Weighted clusters for the spin-1/2 Heisenberg model on a planar tiling (3³.4; 3.4.3.4.3.4.3.4.3.4.3.4), J = (0.6, 1)

Spins 1/2 sit on an infinite planar tiling with the polygons (3³.4; 3.4.3.4.3.4.3.4.3.4.3.4) around its vertices. Its 2D cell has seven sites (A, B1 to B6), and B1(1,0) is B1 shifted by (1,0) cells. Each cell's 18 bonds form two symmetry classes:
class 1, J₁ = 0.6: B1–B3, B1–B4, B2–B5, B2–B6, B3–B4, B5–B6 (making triangles)
class 2, J₂ = 1: A–B1, A–B1(1,0), A–B2, A–B2(1,0), A–B3(1,0), A–B3(1,−1), A–B4, A–B4(1,−1), A–B5, A–B5(0,1), A–B6(1,0), A–B6(0,1) (making a connected net)
H = Σ J Sᵢ·Sⱼ counts each bond once, with ħ = 1. Bound the ground-state energy per site, e.

Bounds are rounded outwards (lower ones down, upper ones up), and a tiny safety margin can shift even round values. Gaps and percentages come from the printed numbers.

Let c₁, c₂ be the means of ⟨S·S⟩ over each class. Then e = (18/35)c₁ + (12/7)c₂. Adding angular momenta shows 12c₂ ≥ −7/2 on a twelve-arm star and c₁ + 2c₂ ≥ −3/4 on a triangle (A, B1, B4). Multiplying by 2/35 and 18/35 and summing gives e ≥ −0.5858.

Any state bounds e from above. These repeat a unit along the given cell vectors, perhaps with commuting or disjoint gates on top, so that interval arithmetic can evaluate them on the infinite lattice.
optimized unit | repeated by | e ≤
21 unentangled spins | (1,1) (1,−2) | −0.3071
21 spins with 54 commuting gates exp(−iθSᶻSᶻ), one a bond, in local axes | (1,1) (1,−2) | −0.3748
one 16-site, one 3-site and one 2-site cluster | (1,1) (1,−2) | −0.3572
one 16-site and one 12-site cluster joined by four 4-site, one 3-site and one 2-site gate | (2,−2) (1,1) | −0.3751

For Anderson's cluster bound, spread one cell's total couplings, 3.6 for c₁ and 12 for c₂, over the matching terms in a cluster, to make an operator W. Averaged over its symmetry copies, ⟨W⟩ = 7e in the ground state, so e ≥ λ/7 for its lowest eigenvalue λ. The weights can be tuned, and other terms added with weights that cancel over equivalent places, since neither changes that average. These are six of 47 clusters tried with tuned weights, each the best trade-off of bound and simplicity in its size range, except V, picked as a weaker contrast:
I, a triangle with two of its 13 neighbours: A, B1, B4, B2(1,0), B6(1,0)
II, a triangle with five of its 13 neighbours: A, B1, B4, B3, B2, B6(0,1), B5, B5(0,1)
III, a class-2 bond with nine of its 13 neighbours: A, B1, B4, B3, B2, A(−1,0), B5, B6(0,1), B5(0,1), B3(1,−1), B4(1,−1)
IV, a class-2 bond with eleven of its 13 neighbours: A, B1, B4, B3, B2, A(−1,0), B5, B6(0,1), B5(0,1), B3(1,−1), B4(1,−1), B3(1,0), B1(1,0)
V, A with its twelve neighbours: A, B1, B2, B4, B5, B1(1,0), B2(1,0), B3(1,0), B5(0,1), B6(1,0), B6(0,1), B3(1,−1), B4(1,−1)
VI, a class-2 square with twelve of its 20 neighbours: A, B1, A(−1,0), B2, B3, B4, B5, B6, B4(0,−1), B6(0,1), B3(1,−1), B5(−1,1), B3(0,−1), B5(0,1), B4(1,−1), B6(−1,1)

The table has certified lower bounds on e, with the number of free weights in brackets. The gap is from a row's best bound to the best trial state's energy, relative to that energy's magnitude, 0.3751.
cluster | sites | bonds by class | equal weights | tuned weights | added pair terms | added four-site terms | gap | seconds
I | 5 | 2+4 | −0.5572 | none free | none free | none free | 49% | <0.1
II | 8 | 5+6 | −0.5793 | −0.4838 (4) | −0.4838 (6) | −0.4831 (13) | 29% | 0.2
III | 11 | 6+11 | −0.5437 | −0.4474 (15) | −0.4473 (38) | not run | 19% | 1
IV | 13 | 7+13 | −0.5172 | −0.4257 (18) | −0.4257 (59) | not run | 13% | 22
V | 13 | 6+12 | −0.4429 | none free | none free | none free | 18% | 0.2
VI | 16 | 10+16 | −0.4782 | −0.4437 (5) | −0.4422 (15) | not run | 18% | 30
On IV, tuned weights close 64% of the gap from −0.5172 and added pair terms none. The 13 sites of IV beat the 16 of VI by 0.0165.

Number the sites of V from 1 to 13. Equal weights put 0.6 for c₁ on 2–4, 3–5, 6–8, 7–10, 9–11, 12–13; 1 for c₂ on 1–2, 1–3, 1–4, 1–5, 1–6, 1–7, 1–8, 1–9, 1–10, 1–11, 1–12, 1–13. For total Sᶻ = 1/2, 3/2, 5/2, 7/2, 9/2, W's lowest levels are −3.1000, −3.0000, −2.9000, −2.8000, −2.7000, and no other sector goes below the least of them. Interval Cholesky factorization proves W ≥ −3.1001, so e ≥ −0.4429.

The best lower bound is the table's entry for IV with tuned weights, whose certificate isn't printed. So −0.4257 ≤ e ≤ −0.3751, which is 0.0680 to 0.1186 below the unentangled state's −0.3071.
uncertified mean | optimum of cluster IV | best trial state | difference × coefficient in e
c₁ | −0.2303 | −0.0419 | 0.0969
c₂ | −0.1792 | −0.2063 | −0.0465
The last column adds up to 0.0504, which differs from cluster IV's gap of 0.0506 owing to rounding.

Retuning cluster IV, without added terms, at other values of J₁ gives these bounds, beside its uncertified means:
J₁ | e ≥ | c₁ | c₂
0 | −0.5124 | 0.25 | −0.30
0.2 | −0.4702 | 0.25 | −0.30
0.4 | −0.4281 | 0.24 | −0.30
0.8 | −0.4669 | −0.24 | −0.17
1 | −0.5091 | −0.25 | −0.17
1.4 | −0.5943 | −0.25 | −0.17
Used as a trial state at another J₁, the original ground state has energy e + ((6/7)c₁)(J₁ − 0.6), which can't be below that row's bound. Since e ≤ −0.3751, J₁ = 1.4 gives c₁ ≥ (−0.5943 + 0.3751)/(24/35) ≥ −0.320.